⁸Li in the p3/2–p1/2 shell model with a contact force, spin 0

⁸Li is modelled as one proton and three neutrons outside an inert ⁴He core, in the finite basis of the orbits 0p3/2 and 0p1/2 at ε = 0 and 3 MeV. They interact only through the contact force −C b³ δ(r₁ − r₂), for oscillator orbitals of length b, with C = 80 MeV. Bound E, the lowest of the 4 levels with spin I = 0.

Bounds are rounded outwards (lower ones down, upper ones up). Gaps come from the printed numbers.

Diagonal elements of the interaction V, in MeV:
p3/2–p3/2, J = 0…3: −4.23, −2.54, −0.85, −2.54
p3/2–p1/2, J = 1, 2: −4.23, −2.54 (T = 0) and 0, −1.69 (T = 1)
p1/2–p1/2, J = 0, 1: −2.12, −2.12
Between J = 0 pairs in p3/2, p1/2, V ≈ [−4.23, −2.99; −2.99, −2.12].

Average over all determinants of protons (p3/2)¹, neutrons (p3/2)³. Pair counts times means of the unrounded V, isospin 0 then 1, are 1.875·(−2.540) + 4.125·(−1.411) for p3/2–p3/2. With Σε = 0, this centroid, taken without regard to spin, is −10.58.

H is the sum over 6 pairs of V + (ε₁ + ε₂)/3, whose lowest eigenvalues, with their (J, T), are at least −5.808 (0, 1), −5.730 (1, 0), −2.540 (3, 0) and −1.970 (2, 1). So E ≥ 6·(−5.808) ≥ −34.85. By Yang's bound one pair state holds at most 4·10/(2·12) = 5/3 pairs, so filling the multiplets gives E ≥ 5·(−5.808) + 1·(−5.730) ≥ −34.77.

Minimizing ⟨H⟩ over two-body density matrices that obey necessary conditions gives a lower bound. Coupled to good angular momentum, the matrix has 15 entries, with ⟨I²⟩ = 0 and ⟨T²⟩ ≥ 2. D, Q and G require ⟨O†O⟩ ≥ 0 for O = aa, a†a† and a†a, and T1 and T2 require ⟨O†O + OO†⟩ ≥ 0 for a†a†a† and a†a†a, in blocks labelled by the rank and isospin of O. Where a row's optimum clearly violates a block not yet imposed, one is named. The last row gives up isospin averaging, to fix exactly Z = 1 valence proton.
conditions | blocks, largest size | E ≥ | gap | violated eigenvalue | time
D | 6, 3 | −27.43 | 256% | G(1, 0): −0.50 | 20 ms
DQ | 12, 3 | −27.43 | 256% | G(1, 0): −0.50 | 20 ms
DG | 14, 4 | −20.35 | 145% | T2(3/2, 1/2): −0.056 | 40 ms
DQG | 20, 4 | −20.35 | 145% | T2(3/2, 1/2): −0.056 | 40 ms
+T1 | 27, 5 | −20.29 | 144% | T2(3/2, 1/2): −0.044 | 50 ms
+T2 | 36, 17 | −20.04 | 140% | – | 70 ms
+sharp Z | 40, 33 | −14.42 | 51% | – | 0.1 s
From above, diagonalization (28 states, 20 ms) gives −11.15. So −14.42 ≤ E ≤ −11.15 MeV, with the lower bound from the +sharp Z row, whose own certificate isn't printed. Gaps to that upper bound are shares of 6.35 MeV, the depth of V's lowest eigenvalue.

In the trial state, the DQG certificate's squares make up its gap of 9.20 MeV (G 79%, D 21%). Of its 8 G blocks, these matter most. Listed, from unrounded values, are the lowest eigenvalue at the DQ optimum, the MeV lost if the block is dropped, its squares' value in the trial state, and the main transitions in its leading square (where that is well determined).
block | eigenvalue | loss | value | transitions
(1, 0) | −0.50 | 4.0 | 6.84 | –
(3, 0) | −0.24 | 0.35 | 0.40 | 100% p3/2→p3/2

The orbits' occupations (uncertified), and the number of pairs in the fullest J = 0 isotriplet:
optimum | p3/2 | p1/2 | pairs
DQ | 3.01 | 0.99 | 3.99
DQG | 3.42 | 0.58 | 1.82
+T1 | 3.37 | 0.63 | 1.88
+T2 | 3.33 | 0.67 | 1.64
diagonalization | 2.28 | 1.72 | 0.72

With ⟨H⟩ ≤ −11.15 added, the last rung proves that the lowest state has, on average, 2.10 to 3.80 nucleons in p3/2 and 0.20 to 1.90 in p1/2. So p3/2 holds at least 0.20 fewer than the 4 of simple filling.